Zero-range trimers of two identical ⁴¹K bosons and one ²³Na atom

Two identical ⁴¹K bosons and one ²³Na atom are at rest in the continuum, with orbital angular momentum L = 0. Units are such that ħ²/2m = 23/41 and 1. The ⁴¹K–²³Na and ⁴¹K–⁴¹K pairs have zero-range s-wave forces, which act only while the third particle's wave number q is below Λ = 1. The scattering length is a₁ = −20, −100, −3000, ∞, 1000, 100 or 10 for the first, with a₂ = ∞. Enclose the trimers' energies E = −B.

Bounds and ranges are rounded outwards (lower ends down, upper ends up), with λ and each entry of Schur's maximum rounded up. Percentage excesses and successive ratios come from the printed bounds.

Counting levels. Below the dimer threshold, the number of levels under −B equals the number of eigenvalues above 1 of the Skorniakov–Ter-Martirosian kernel K(q, q′) on 0 < q < Λ (Birman–Schwinger). With k = ħ²/2m, a pair ij and its spectator l have kinetic energy κp² + νq², where κ = kᵢ + kⱼ and ν = kₗ + kᵢkⱼ/κ, and d(q) is the pair's inverse scattering amplitude. Passing a particle k from a pair κ to a pair κ′ contributes w/(π sin φ) times the Legendre function Q₀(z) = artanh(1/z), where sin φ = k/√(κκ′) and w counts the exchanges:
⁴¹K–²³Na has κ = 64/41 and ν ≈ 0.9204, so d₁(q) = √(0.5896q² + (41/64)B) − 1/a₁;
⁴¹K–⁴¹K has κ = 46/41 and ν = 105/82, so d₂(q) = √((105/92)q² + (41/46)B) − 1/a₂;
w = 1 and sin φ ≈ 0.6406 give K₁₁ ≈ 0.4969 Q₀[((64/41)q² + (64/41)q′² + B)/(2qq′)]/√(d₁(q) d₁(q′));
w = √2 and sin φ ≈ 0.4239 give K₁₂ ≈ 1.062 Q₀[((46/41)q² + (64/41)q′² + B)/((46/41)qq′)]/√(d₁(q) d₂(q′)).
K is symmetric, and its other blocks vanish. These decimals are rounded, and everything is calculated from the unrounded κ, ν and sin φ.

Scale invariance. At B = 1/a = 0 and without the cut-off, each block multiplies q^(is − 1/2) by 2w sinh(φs)/[s sin 2φ cosh(πs/2)], with q measured in units of √κ. At s = 0 these form the matrix [1.4135, 1.6124; 1.6124, 0], whose top eigenvalue is at most λ = 2.468. It falls to 1 at s₀ ∈ [1.02561, 1.02562], so when every a is infinite there is an Efimov tower, with energy ratios tending to exp(2π/s₀) ≈ 457.7. Since Q₀ is positive and falls as B grows, Schur's test rules out levels below −B if d(q) ≥ λq√(ν/κ) for all q < Λ. Take a₁ = 100, where the threshold is at B ≈ 0.0001561. The worst q is Λ, so B ≤ max of κ(λΛ√(ν/κ) + 1/a)² − νΛ², that is of 4.75 and 6.52.

Sharper tests. A trace of K² or K⁴ below 1 also excludes levels. For two-sided bounds, K is interpolated at n Gauss points on each of about 6 panels (more at shallower depths). Analyticity bounds the error in the Hilbert–Schmidt norm by a δ ∝ 3⁻ⁿ, and no eigenvalue moves by more. For the lowest level:
test | B ≥ | B ≤ | its excess over the best lower bound | time
Schur's test | – | 6.52 | 12634% | <0.01 s
tr K² < 1 | – | 0.0730 | 43% | 0.05 s
tr K⁴ < 1 | – | 0.052847 | 3.2% | 0.05 s
n = 7, δ ≈ 0.052 | 0.039 | 0.085 | 66% | 0.09 s
n = 10, δ ≈ 0.0019 | 0.0506 | 0.0518 | 1.2% | 0.08 s
n = 14, δ ≈ 2.4×10⁻⁵ | 0.051193 | 0.051207 | 0.014% | 0.1 s
n = 19, δ ≈ 9.7×10⁻⁸ | 0.05119975 | 0.05119992 | 0.00033% | 0.2 s
At that level K's largest eigenvalues in size are about 1.000, −0.421, 0.192, −0.075 and 0.037; all but the 1 are slack in the traces. The leading eigenvector is 70% ⁴¹K–²³Na and 30% ⁴¹K–⁴¹K. As the depth below threshold shrinks, the three highest eigenvalues rise (uncertified; the trace runs over all, unrounded):
depth | first | second | third | tr K²
5 | 0.0455 | 0.00020 | 1.3×10⁻⁶ | 0.002443
0.5 | 0.3911 | 0.0232 | 0.00164 | 0.1813
0.05 | 1.005 | 0.1944 | 0.0380 | 1.234
0.005 | 1.501 | 0.5093 | 0.1598 | 2.974
0.0005 | 1.877 | 0.8737 | 0.3562 | 5.138
5×10⁻⁶ | 2.566 | 1.438 | 0.6921 | 10.21
5×10⁻⁸ | 2.860 | 1.560 | 0.7647 | 12.32

The spectrum, with n = 19 (14 for the last column) and up to five levels. Depths are measured from the threshold.
a₁ | threshold B | depths of the levels | any other is shallower than
−20 | 0 | [0.03018, 0.03019] | 9×10⁻¹⁰
−100 | 0 | [0.04355, 0.04356] | 9×10⁻¹⁰
−3000 | 0 | [0.04716, 0.04717]; [9.483×10⁻⁵, 9.484×10⁻⁵]; [2.508×10⁻⁸, 2.509×10⁻⁸] | 9×10⁻¹⁰
∞ | 0 | [0.047293, 0.047294]; [0.00010092, 0.00010093]; [2.2048×10⁻⁷, 2.2050×10⁻⁷] | 9×10⁻¹⁰
1000 | 1.561×10⁻⁶ | [0.04767, 0.04768]; [0.0001188, 0.0001189]; [5.651×10⁻⁷, 5.653×10⁻⁷] | 9×10⁻¹⁰
100 | 0.0001561 | [0.05104, 0.05105]; [0.0002263, 0.0002264] | 2×10⁻⁸
10 | 0.01561 | [0.07853, 0.07854] | 2×10⁻⁶
At a = ∞ successive ratios lie in [468.5, 468.7] and [457.6, 457.8], against the limit of about 457.7.